The magnetization curve of the spin-(½, 1) Heisenberg dimerized J₁–J₂ chain

Each cell n ∈ ℤ has spins aₙ and bₙ of lengths ½ and 1 (ħ = 1), and

H = H₀ − h Sᶻ_total, with H₀ = Σₙ [aₙ·bₙ + 0.5 bₙ·aₙ₊₁ + 0.75 (aₙ·aₙ₊₁ + bₙ·bₙ₊₁)].

Bound M, the ground state's Sᶻ per cell, for h ≥ 0.

Bounds on energies, M and h are rounded outwards (lower ones down, upper ones up). Widths come from the printed bounds.

Let e(h) be the ground-state energy per cell. At h = 2.4, the translates of

K = 0.75 a₂·b₂ + 0.25 a₃·b₃ + 0.05 b₁·a₂ + 0.45 b₂·a₃ + 0.75 a₂·a₃ + 0.25 b₁·b₂ + 0.5 b₂·b₃ − 1.6 aᶻ₂ − 0.8 aᶻ₃ − 0.25 bᶻ₁ − 1.45 bᶻ₂ − 0.7 bᶻ₃

add up to H. The lowest sectors of K begin at −2.499 for total Sᶻ = 0 (26 states), −2.642 for 1 (22), −2.6554 for 2 (13) and −2.532 for 3 (5). So e(2.4) ≥ −2.656.

Below, L ≤ e comes in the same way from clusters of up to nine spins, with optimized weights. These are separate certificates, which are not printed, and L(2.4) = −2.564 improves on the bound from K. A matrix-product state with ⟨H₀⟩ ≤ ε and magnetization m (both rounded safely) gives e ≤ U = ε − hm, rounded up. Reversing all spins shows that M ≥ 0 for h > 0. A ground state at h is a trial state at h′, so (h′ − h)M ≤ U(h) − L(h′), and the best h′ on each side gives the last column. A cluster certificate proves M = 1.5 for h > 3.891.

h | ε | m | U | L | proved M
0 | −1.7167 | 0 | −1.7167 | −1.755 | within ±0.13
0.3 | −1.7095 | 0.0448 | −1.7229 | −1.764 | 0 to 0.21
0.6 | −1.6772 | 0.1149 | −1.7461 | −1.793 | 0 to 0.29
0.9 | −1.604 | 0.2118 | −1.7946 | −1.844 | 0.05 to 0.40
1.2 | −1.4885 | 0.3217 | −1.8745 | −1.92 | 0.13 to 0.50
1.5 | −1.3355 | 0.435 | −1.988 | −2.033 | 0.24 to 0.62
1.8 | −1.1509 | 0.5469 | −2.1353 | −2.174 | 0.35 to 0.72
2.1 | −0.9266 | 0.6619 | −2.3165 | −2.355 | 0.47 to 0.83
2.4 | −0.6633 | 0.7788 | −2.5324 | −2.564 | 0.59 to 0.95
2.7 | −0.3542 | 0.9 | −2.7842 | −2.815 | 0.73 to 1.05
3 | −0.0015 | 1.0238 | −3.0729 | −3.097 | 0.85 to 1.16
3.3 | 0.3738 | 1.143 | −3.3981 | −3.419 | 1.00 to 1.25
3.6 | 0.7828 | 1.2615 | −3.7586 | −3.773 | 1.13 to 1.35
3.9 | 1.6875 | 1.5 | −4.1625 | −4.1625 | 1.5

The trial magnetization rises at every step of this grid until it saturates.

At h = 1.8, the rows 1.2 and 2.4 give (−1.92 + 2.1353)/0.6 ≤ M ≤ (−2.1353 + 2.564)/0.6. That interval depends on the cluster (a run of sites in the order a₁, b₁, a₂, …) as follows. The row b₁…b₃ beats the −2.656 of K on the same cluster, because K has simple weights in place of the optimal ones.

best of up to three clusters of each length, by the sum of both L | L(1.2) | L(2.4) | M(1.8) | width, as a part of saturation | time
a₁…b₂ | −2.203 | −2.737 | 0 to 1.01 | 67% | 0.06 s
b₁…b₃ | −2.045 | −2.653 | 0.15 to 0.87 | 48% | 0.1 s
a₁…b₃ | −1.979 | −2.611 | 0.26 to 0.80 | 36% | 0.3 s
b₁…b₄ | −1.952 | −2.587 | 0.30 to 0.76 | 31% | 1 s
a₁…b₄ | −1.934 | −2.577 | 0.33 to 0.74 | 27% | 3 s
first table (up to 9 spins) | −1.92 | −2.564 | 0.35 to 0.72 | 25% | 7 s

The rounded table can't prove an exactly flat plateau, but it limits how wide one can be. A state of magnetization M has ⟨H₀⟩ ≥ L + hM for every row of the first table. To be a ground state it must lie at or below every trial energy, which is possible only between the fields listed here for chosen values of M.

M | ⟨H₀⟩ ≥ | lowest h | highest h
0 | −1.755 | 0 | (−1.6772 + 1.755)/0.1149 ≤ 0.68
1/2 | −1.274 | (−1.274 + 1.4885)/(0.5 − 0.3217) ≥ 1.20 | (−0.9266 + 1.274)/(0.6619 − 0.5) ≤ 2.15
1 | −0.097 | (−0.097 + 0.3542)/(1 − 0.9) ≥ 2.57 | (0.3738 + 0.097)/(1.143 − 1) ≤ 3.30